A Delsarte–Yudin test of the axes through a cyclic code of length 12 and dimension 4 over GF(3) as a ground state of −ln r on ℝP²³

N = 81 undirected axes in ℝ²⁴ act as classical particles. Two at an angle θ have the distance r = sin θ. The energy E sums −ln r over all 3240 pairs, and E₀ is its minimum. The candidate is the axes through the sequences of length 12 over GF(3) that obey the linear recurrence with characteristic polynomial z⁴ + z³ + 2z² + z + 1, with each symbol replaced by a vertex of an equilateral triangle centred at 0 and the whole vector normalized.

Bounds are rounded outwards (lower ones down, upper ones up). Unlike other decimals, differences from a bound (also as percentages) use its printed value.

Words that differ in w places have the inner product 1 − (1/8)w. The code is linear, and listing it gives each word's partners as 12 at w = 6, 54 at w = 8, 8 at w = 9, 6 at w = 12. For axes these inner products are squared.

With t = cos²θ, a pair has f(t) = −½ ln(1 − t). The zonal polynomials of ℝP²³ are P₁ = (24t − 1)/23, P₂ = (728t² − 156t + 3)/575, P₃ = (1792t³ − 840t² + 84t − 1)/1035, … Decimals are calculated from unrounded values, and then rounded.
t | partners n | f | P₁ | P₂ | P₃
0 | 54 | 0 | −1/23 | 3/575 | −1/1035
1/64 | 8 | 0.00787418 | −5/184 | 379/294400 | 13/117760
1/16 | 12 | 0.0322693 | 1/46 | −5/736 | 1/736
1/4 | 6 | 0.143841 | 5/23 | 19/1150 | −1/230
So E/N = ½ Σ n f = 0.65664. The candidate's structure factors S_k = 1 + Σ n P_k are S₁ = 0, S₂ = 9639/7360, S₃ = 13821/14720, so it's a 1-design. Any configuration's S_k are sums of squares, and for h = Σ c_k P_k,
2E/N = 81c₀ − h(1) + Σ n (f − h) + Σ_(k≥1) c_k S_k.
A bound needs h ≤ f and c₁, c₂, … ≥ 0.

Interpolating f at its own 0, 1/64, 1/64, 1/16, 1/16, 1/4, 1/4 gives Newton coefficients 0, 0.503947, 0.255301, 0.179082, 0.1421, 0.144774, 0.155768, and h = 0.0222111 + 0.541645 P₁ + 0.287943 P₂ + 0.197649 P₃ + 0.136475 P₄ + 0.0738801 P₅ + 0.0208669 P₆. It proves E₀/N ≥ 0.2592, and misses the candidate by (c₂S₂ + c₃S₃ + c₄S₄ + c₅S₅ + c₆S₆)/2 ≈ 0.397.

With S₁ = 0 the 80 partners have the mean t = 19/640, so Jensen's inequality suggests a tangent nearby. At t = 1/30, f = 0.0169508 and f′ = 0.517241, so the tangent is h = 0.0212611 + 0.49569 P₁. The slack f − h = (t − 1/30)² f⁽²⁾(ξ)/2 is nonnegative, like every derivative of f. Hence E₀/N ≥ (81c₀ − h(1))/2 ≈ (81 × 0.0212611 − 0.516951)/2, and
0.6025 ≤ E₀/N ≤ 0.6567.

These bounds differ by 0.0542, which is 23% of the 0.232 saved over random positions. Of the slack, 14.5% comes from t = 0, 0.6% from t = 1/64, 2.6% from t = 1/16 and 82.3% from t = 1/4. The candidate is not a ground state: numerical descent reaches a verified E/N ≤ 0.6043, which is below the candidate's E/N by 0.0523, or 96% of the gap. So 0.6025 ≤ E₀/N ≤ 0.6043.